Laser alignment of 1,4-dichlorobenzene at 10 GW/cm²

Treat 1,4-dichlorobenzene (SMILES Clc1ccc(Cl)cc1) as a rigid rotor with polarizabilities 21.61, 14.04 and 8.69 Å³ along its principal axes of inertia a, b and c (B3LYP/def2-SVPD), in a linearly polarized, nonresonant laser. With no angular momentum about the polarization, a state is a function of the polarization's direction n = (x, y, z) in that frame. In GHz, with L = −i n×∇ on the unit sphere, rounded rotational constants, a coupling of 0.3163 per Å³·GW/cm² and an isotropic shift dropped,

H = 5.64 L_x² + 0.661 L_y² + 0.591 L_z² − 40.9x² − 16.9y².

Ignoring nuclear spin, bound the ground level E, the distance δ to the lowest level that is odd under n → −n, and the alignment ⟨x²⟩. All claims are about this model, not about experiment.

Bounds, including derived ones, are rounded outwards (lower ones down, upper ones up). Percentages come from the printed numbers.

Write X = x², Y = y² and Z = z², so that X + Y + Z = 1. Since ‖(iL_x − w·yz)ψ‖² ≥ 0, L_x² ≥ w(Z − Y) − w²YZ for any real w, and cyclically for the other axes. The choices w = (−0.73, 6.95, −6.23) give

5.64 L_x² ≥ −4.1172(Z − Y) − 3.005556YZ,
0.661 L_y² ≥ 4.59395(X − Z) − 31.9279525ZX,
0.591 L_z² ≥ −3.68193(Y − X) − 22.9384239XY,

so H ≥ U ≈ −32.6241X − 16.4647Y − 8.7112Z − 3.0056YZ − 31.928ZX − 22.9384XY. A quadratic on a triangle is lowest at a corner, or at a stationary point of an edge or of the inside. The corners give −32.6241, −16.4647 and −8.7112, and the stationary points −33.1271 at (0.874, 0, 0.126), −33.1250 at (0.852, 0.148, 0) and −33.1368 at (0.861, 0.072, 0.067). Hence E ≥ −33.137, where the potential alone gives −40.9.

The table shows what each square is worth, with the other w's optimized again. If the w's add to zero, U is the local energy of the exponential of a quadratic form, as in Barta's method. Slack is the distance to the best upper bound below, −32.561347867, relative to the zero-point energy 8.34.

choice | bound | slack
all three free | −33.137 | 6.9%
sum zero: (−0.73, 7, −6.27) | −33.139 | 6.9%
without 5.64 L_x² | −33.191 | 7.5%
without 0.661 L_y² | −36.07 | 42%
without 0.591 L_z² | −35.17 | 31%

Here the third free parameter gains almost nothing over Barta's form.

From above, |x|⁶ has ⟨x²⟩ = 13/15 and energy 1.252·36/11 − 40.9·13/15 − 16.9/15, so E ≤ −32.475, too high by 1.0% of the zero-point energy. To converge, keep the spherical harmonics of one parity up to degree J (Ritz's upper bound), and among the rest replace the potential by −40.9. That lowers H and leaves only degree J + 2 coupled, while higher degrees lie above 0.591(J + 4)(J + 5) − 40.9.

J (even, odd) | E | odd level | δ | time
0, 1 | [−42, −19] | [−40, −26] | [−21, 16] | 10 ms
2, 3 | [−36.2, −30.2] | [−33.8, −31.7] | [−3.6, 4.5] | 10 ms
4, 5 | [−32.79, −32.33] | [−32.595, −32.508] | [−0.27, 0.29] | 10 ms
6, 7 | [−32.566, −32.551] | [−32.5613, −32.5593] | [−0.011, 0.007] | 20 ms
8, 9 | [−32.56140, −32.56117] | [−32.560766, −32.560744] | [0.00040, 0.00066] | 20 ms
10, 11 | [−32.5613482, −32.5613463] | [−32.56076179, −32.56076164] | [0.0005845, 0.0005866] | 40 ms
12, 13 | [−32.561347870, −32.561347860] | [−32.560761764, −32.560761762] | [0.000586096, 0.000586108] | 60 ms
14, 15 | [−32.561347869, −32.561347867] | [−32.560761765, −32.560761762] | [0.000586102, 0.000586107] | 90 ms

This passes the three squares at J = 4. Without the laser δ would be 1.252, so it is now 0.00047 of that. E is concave in the coefficient 40.9 of −x², with slope −⟨x²⟩. It is at least −32.2178 at 40.5 and −32.90526 at 41.3, and at most −32.56134 midway. So (−32.2178 + 32.56134)/0.4 ≤ ⟨x²⟩ ≤ (−32.56134 + 32.90526)/0.4, and the a axis of 1,4-dichlorobenzene has 0.85885 ≤ ⟨x²⟩ ≤ 0.85980. The last Ritz state has means (0.859, 0.074, 0.067) for (X, Y, Z), uncertified.

Gaps and ratios use the printed bounds unless stated. Intermediate decimals and uncertified values are each rounded from full precision.